The order of the levels of a Woods–Saxon model of the neutrons in ¹⁶⁸Er

In the continuum in three dimensions, H = −21∇² + V(r), in MeV and fm, with V(r) = −45/(1 + e^(1.5(r − 7))). The spin–orbit term −0.7(ℓ·s)V′/r is added. The parameters are round model values. A level's label starts with its number of radial nodes plus one. In what order do the bound levels come, as 100 spin-½ particles fill them, and how short a proof does each step have?

Bounds are rounded outwards (lower ones down, upper ones up), and each staircase's heights away from the curve that it bounds, sometimes with an extra margin. Gaps between levels come from the printed numbers.

At a fixed energy ε, the reduced radial function obeys w″ = Qw, with Q = ℓ(ℓ + 1)/r² + (U − ε)/21 and U the whole potential. By Sturm's theorem its zeros count the sector's levels below ε, and raising Q can only remove zeros. So a staircase above Q can prove that one level is below ε, and a staircase below Q that the next is above. The table lists consecutive levels from a validated integration, leaving out the deepest, with the running number of states. It then gives the gap to the next level, between the middles of their intervals and relative to the lower one's binding energy, a separating ε, and the fewest steps found for the two staircases, with at most 60 each and round radii.

level | E between | states | gap | ε | steps
1g7/2 | −15.123 and −15.122 | 58 | 5.2% | – | none found
2d5/2 | −14.340 and −14.339 | 64 | 12% | −13.5 | 57 + 49
2d3/2 | −12.5692 and −12.5691 | 68 | 0.72% | – | none found
3s1/2 | −12.4791 and −12.4790 | 70 | 4.9% | – | none found
1h11/2 | −11.872 and −11.871 | 82 | 39% | −10 | 15 + 15
2f7/2 | −7.216 and −7.215 | 90 | 4.6% | – | none found
1h9/2 | −6.882 and −6.881 | 100 | 24% | −6.4 | 55 + 37
3p3/2 | −5.201 and −5.200 | 104 | 7.9% | – | none found
1i13/2 | −4.790 and −4.789 | 118 | 4.7% | – | none found
2f5/2 | −4.565 and −4.564 | 124 | – | – | –
In this model the 100 particles close the 1h9/2 shell, at least 1.68 below 3p3/2.

One of these pairs of staircases is written out below. On a step of height ±k², let a be k times its length. Then y = w′/w becomes k(y + k tanh a)/(k + y tanh a) for +k², and k(y − k tan a)/(k + y tan a) for −k². w starts at zero, and the last step adds a zero if it's entered with y < −k. A wall is an infinitely high step, which starts w at zero or ends the count. Each row gives the radius where a step ends, its height (proved in interval arithmetic), a, the new y and the zeros so far. The proof itself uses unrounded a and y.

For 1h11/2 < −10, ℓ = 5 and ℓ·s = 5/2, and a staircase above Q must give at least one zero:
r | height | a | y | zeros
2.55 | wall | – | ∞ | 0
3.4 | 2.947 | 1.459 | 1.913 | 0
3.9 | 0.931 | 0.4824 | 1.242 | 0
4.3 | 0.313 | 0.2238 | 0.9170 | 0
4.6 | −0.029 | 0.05109 | 0.7122 | 0
4.9 | −0.223 | 0.1417 | 0.5307 | 0
5.2 | −0.374 | 0.1835 | 0.3593 | 0
5.5 | −0.486 | 0.2091 | 0.1905 | 0
6.2 | −0.551 | 0.5196 | −0.2041 | 0
6.5 | −0.457 | 0.2028 | −0.3658 | 0
6.8 | −0.308 | 0.1665 | −0.5163 | 0
7.1 | −0.116 | 0.1022 | −0.6527 | 0
7.5 | 0.159 | 0.1595 | −0.7955 | 0
8 | 0.45 | 0.3354 | −0.9386 | 0
∞ | 0.749 | – | k ≈ 0.8654 | 1

For 2f7/2 > −10, ℓ = 3 and ℓ·s = 3/2, and a staircase below Q must give at most one zero:
r | height | a | y | zeros
1.85 | 1.83 | 2.503 | 1.371 | 0
2.35 | 0.5 | 0.3536 | 0.9715 | 0
2.75 | −0.08 | 0.1131 | 0.6757 | 0
3.1 | −0.42 | 0.2268 | 0.4241 | 0
3.4 | −0.63 | 0.2381 | 0.2049 | 0
3.8 | −0.83 | 0.3644 | −0.1314 | 0
4.2 | −0.97 | 0.3940 | −0.5726 | 0
6.2 | −1.13 | 2.126 | 0.6108 | 1
6.6 | −0.96 | 0.3919 | 0.1637 | 1
6.9 | −0.75 | 0.2598 | −0.06337 | 1
7.2 | −0.55 | 0.2225 | −0.2357 | 1
7.6 | −0.32 | 0.2263 | −0.4048 | 1
8.1 | −0.03 | 0.08660 | −0.5266 | 1
8.8 | 0.25 | 0.3500 | −0.5551 | 1
∞ | 0.47 | – | k ≈ 0.6856 | 1